The order of the low levels of LiH₂³⁺ (isosceles triangle with apex angle 75°, R = 1.25 bohr)

Two electrons move in the continuum around fixed nuclei: H(1) and H(2) are each a distance R from Li, at an angle of 75°, where R = 1.25. In atomic units Ĥ = h₁ + h₂ + 1/r₁₂, with h = −∇²/2 − 1/r_H(1) − 3/r_Li − 1/r_H(2). Energies omit the nuclear repulsion, 2·3/1.25 + 1/1.522 ≈ 5.457. The point group is C2v, with H(1) at (0, 0.76, −0.60), Li at (0, 0, 0.40) and H(2) at (0, −0.76, −0.60). Levels are numbered 1¹A₁, 2¹A₁, … in each sector. How much of their order can be proved?

Bounds are rounded outwards (lower ones down, upper ones up). Gaps come from the printed numbers.

The states of h below −0.59 are counted by the eigenvalues above 1 of its Birman–Schwinger kernel. Expanding that in 1950 Sturmians, with a bound on the rest, shows that eigenvalue number 31 is at most 0.941, so there are only 30: 13×a₁ + 7×b₂ + 7×b₁ + 3×a₂. Gaussian orbitals |i⟩ approximate those, and 4×b₂ + 3×b₁ + 7×a₁ + a₂ more allow for correlation. Bounds on their residuals prove h ≥ Σ eᵢ|i⟩⟨i| − 0.59(1 − P), where P projects on all 45. These are the main ones used below, with their radius about the centre of charge, their mean inverse distance from each kind of centre (which shows where they sit) and their e:

orbital | √⟨r²⟩ | ⟨1/r_H(1)⟩ | ⟨1/r_Li⟩ | e
1a₁ | 0.673 | 0.83 | 2.97 | −6.129
2a₁ | 1.23 | 1.12 | 1.03 | −3.066
1b₂ | 1.35 | 0.99 | 0.88 | −2.721
1b₁ | 1.46 | 0.67 | 0.89 | −2.357
3a₁ | 1.9 | 0.51 | 0.87 | −2.067
2b₂ | 2.1 | 0.65 | 0.63 | −1.509
4a₁ | 2.3 | 0.58 | 0.55 | −1.439

Without repulsion a configuration has its bare energy, the sum of its e. A state with an electron outside P is only known to lie above −6.129 − 0.59 = −6.719, a ceiling on every bound from these orbitals. Bazley's projection restores part of the repulsion: by Cauchy–Schwarz, 1/r₁₂ is at least the operator that is (Q r₁₂ Q)⁻¹ on a set Q of configurations and 0 elsewhere, so that replacement lowers every level. Here Q holds all 2025 products, and the true Ĥ in the same space gives upper bounds (23 s). Each gap is relative to the level's distance below the one-electron ion at −6.128.

level | leading configuration (uncertified) | its bare energy | lower | upper | gap
1¹A₁ | (1a₁)² 96% | −6.129 − 6.129 = −12.258 | −10.658 | −10.548 | 2.5%
1³A₁ | 1a₁ 2a₁ 98% | −6.129 − 3.066 = −9.195 | −8.449 | −8.437 | 0.52%
2¹A₁ | 1a₁ 2a₁ 93% | −6.129 − 3.066 = −9.195 | −8.282 | −8.230 | 2.5%
1³B₂ | 1a₁ 1b₂ 98% | −6.129 − 2.721 = −8.850 | −8.107 | −8.097 | 0.51%
1¹B₂ | 1a₁ 1b₂ 95% | −6.129 − 2.721 = −8.850 | −8.023 | −7.998 | 1.3%
1³B₁ | 1a₁ 1b₁ 96% | −6.129 − 2.357 = −8.486 | −7.760 | −7.749 | 0.68%
1¹B₁ | 1a₁ 1b₁ 92% | −6.129 − 2.357 = −8.486 | −7.685 | −7.662 | 1.5%
2³A₁ | 1a₁ 3a₁ 95% | −6.129 − 2.067 = −8.196 | −7.564 | −7.556 | 0.56%
3¹A₁ | 1a₁ 3a₁ 89% | −6.129 − 2.067 = −8.196 | −7.487 | −7.465 | 1.6%
3³A₁ | 1a₁ 4a₁ 80% | −6.129 − 1.439 = −7.568 | −7.122 | −7.108 | 1.4%
2³B₂ | 1a₁ 2b₂ 91% | −6.129 − 1.509 = −7.638 | −7.100 | −7.087 | 1.4%
4¹A₁ | 1a₁ 4a₁ 83% | −6.129 − 1.439 = −7.568 | −7.092 | −7.067 | 2.7%
2¹B₂ | 1a₁ 2b₂ 86% | −6.129 − 1.509 = −7.638 | −7.089 | −7.074 | 1.6%

The same calculation puts every other level at −7.022 or above, so exactly 7·1 + 6·3 = 25 states lie lower, counting each level's spin and spatial degeneracy. The proved order is 1¹A₁ < 1³A₁ < 2¹A₁ < 1³B₂ < 1¹B₂ < 1³B₁ < 1¹B₁ < 2³A₁ < 3¹A₁ < 3³A₁ < {2³B₂, 4¹A₁, 2¹B₂}, with overlapping enclosures in braces. Repulsion puts 3³A₁ below 2¹B₂, although 1a₁ 4a₁ starts 0.070 above 1a₁ 2b₂.

Separate Temple–Lehmann bounds with correlated Gaussians narrow 1¹A₁ to [−10.5563807, −10.5563513], 1³A₁ to [−8.4393546, −8.4392813] and 1³B₂ to [−8.0987404, −8.0986831].

Where one configuration makes up at least half of both a triplet and a singlet of the same symmetry, the best of these enclosures test Hund's rule. The means are those of the pure configuration in each spin:

configuration | levels | ⟨r₁₂⟩ | ⟨1/r₁₂⟩ | singlet − triplet | lower level
1a₁ 2a₁ | 1³A₁, 2¹A₁ | 1.47, 1.34 | 0.785, 1.03 | [0.1572813, 0.2093546] | triplet
1a₁ 1b₂ | 1³B₂, 1¹B₂ | 1.48, 1.36 | 0.786, 0.937 | [0.0756831, 0.1007404] | triplet
1a₁ 1b₁ | 1³B₁, 1¹B₁ | 1.51, 1.40 | 0.784, 0.933 | [0.064, 0.098] | triplet
1a₁ 3a₁ | 2³A₁, 3¹A₁ | 1.74, 1.69 | 0.679, 0.829 | [0.069, 0.099] | triplet
1a₁ 4a₁ | 3³A₁, 4¹A₁ | 2.42, 2.40 | 0.507, 0.551 | [0.016, 0.055] | triplet
1a₁ 2b₂ | 2³B₂, 2¹B₂ | 2.00, 1.98 | 0.596, 0.634 | [−0.002, 0.026] | undecided